Free energy of the three-state Potts ferromagnet in a field on the square lattice

The infinite square lattice has a site at each integer (x,y). Bonds join sites that differ by (1,0) or (0,1). Each site has a colour a, b or c. δᵢⱼ is 1 for equal colours, uᵢ is 1 for colour a, and both are otherwise 0. The Boltzmann weight has a factor 3^δᵢⱼ for each bond and (1/2)^uᵢ for each site. Bound κ = lim Z^(1/N), where Z sums these weights on a rectangle of N sites with free boundaries. The free energy per site is −kT ln κ.

Bounds are rounded outwards (lower ones down, upper ones up). Gaps and percentages come from the printed numbers.

Let λₙ and μₙ be the growth factors of Z per row on an open strip and on a cylinder, with rows of n sites. Building Z column by column instead uses a matrix S that is symmetric, because the weights are mirror symmetric. It is also positive semidefinite, by Schur's product theorem, since the matrix of weights along a bond of a row is. Rayleigh's principle for S, with half of a strip as trial vector, gives κ^(n−m) ≥ λₙ/λₘ for any m < n, and tr Sⁿ gives κⁿ ≤ μₙ (Calkin–Wilf).

Each growth factor is the top eigenvalue of a transfer matrix T. Rows equivalent under spatial symmetry or exchanging b with c form one class. Entry (i, j) sums the weights of all rows of class j that can follow one of class i.

Strip of 1, on a, b: 2T = [3 4; 1 8], so λ₁ = (11 + √41)/4 ≈ 4.3508.
Strip of 2, on aa, ab, bb, bc: 4T = [27 24 24 8; 9 28 48 16; 3 16 120 24; 3 16 72 40] maps (6, 9, 17, 13) to (890, 1330, 2514, 1906), so 1906/13 ≤ 4λ₂ ≤ 890/6. Numerically, λ₂ ≈ 36.923.
Cylinder of 2, joined both ways round, on aa, ab, bb, bc: 4T = [81 24 72 8; 27 28 144 16; 9 16 360 24; 9 16 216 40] maps (16, 25, 55, 36) to (6144, 9628, 21208, 13864), so 6144/16 ≤ 4μ₂ ≤ 21208/55. Numerically, μ₂ ≈ 96.388.
Strip of 3, on aaa, aab, aba, abb, abc, bab, bac, bbb, bbc, bcb: 8T = [243 216 36 144 48 24 24 144 96 16; 81 252 12 168 56 48 48 288 192 32; 81 72 72 288 96 8 8 288 192 32; 27 84 24 408 88 16 16 720 384 48; 27 84 24 264 136 16 16 432 384 80; 27 144 4 96 32 120 72 720 288 80; 27 144 4 96 32 72 120 432 480 48; 9 48 8 240 48 40 24 2016 576 96; 9 48 8 192 64 24 40 864 960 96; 9 48 8 144 80 40 24 864 576 224] maps (9, 14, 14, 27, 20, 24, 20, 56, 36, 32) to (23651, 36257, 36857, 70915, 52883, 63115, 52683, 146449, 94721, 84081), so 36257/14 ≤ 8λ₃ ≤ 52883/20. Numerically, λ₃ ≈ 327.44.
Cylinder of 3, on aaa, aab, abb, abc, bbb, bbc: 8T = [729 324 216 72 432 144; 243 288 312 104 864 288; 81 156 456 104 2160 528; 81 156 312 152 1296 624; 27 72 360 72 6048 864; 27 72 264 104 2592 1248] maps (5, 8, 17, 12, 43, 22) to (32517, 53559, 115149, 78237, 286767, 145359), so 32517/5 ≤ 8μ₃ ≤ 115149/17. Numerically, μ₃ ≈ 833.26.

Each eigenvalue lies between a Rayleigh quotient and the largest ratio (Tv)ᵢ/vᵢ of a positive vector (Collatz–Wielandt), and what follows uses those enclosures unrounded, or the exact values. The table takes the best m, and gives the least gap so far in ln κ over the estimated entropy, Δ ≈ 0.16 per site.
n | m | κ ≥ | κ ≤ | gap/Δ | time
2 | 1 | 8.4865 | 9.8178 | 91% | <0.01 s
3 | 2 | 8.8681 | 9.4101 | 37% | <0.01 s
4 | 3 | 8.9976 | 9.2994 | 21% | <0.01 s
5 | 4 | 9.0649 | 9.2577 | 13% | <0.01 s
6 | 5 | 9.1085 | 9.2391 | 8.9% | 0.01 s
7 | 6 | 9.1392 | 9.2301 | 6.2% | 0.02 s
8 | 7 | 9.1614 | 9.2253 | 4.3% | 0.07 s
9 | 8 | 9.1776 | 9.2227 | 3.1% | 0.3 s
10 | 9 | 9.1894 | 9.2213 | 2.2% | 0.9 s
11 | 10 | 9.1979 | 9.2205 | 1.5% | 4 s
12 | 11 | 9.2041 | 9.2200 | 1.1% | 13 s

The trial vector may also weight the states a, b, c along each side of the strip: (1, 3, 1) lifts λ₂/λ₁ from 8.4865 to 9.2114, and (1, 2, 1) lifts λ₄/λ₃ from 8.9976 to 9.2181.

Altogether 9.2181 ≤ κ ≤ 9.2200, so 2.22116 ≤ ln κ ≤ 2.22138. Averaging each interaction independently, like Pauling, gives κ ≈ 5/2 × (43/25)² = 7.3960, whose logarithm lies 138% of Δ below the lower bound.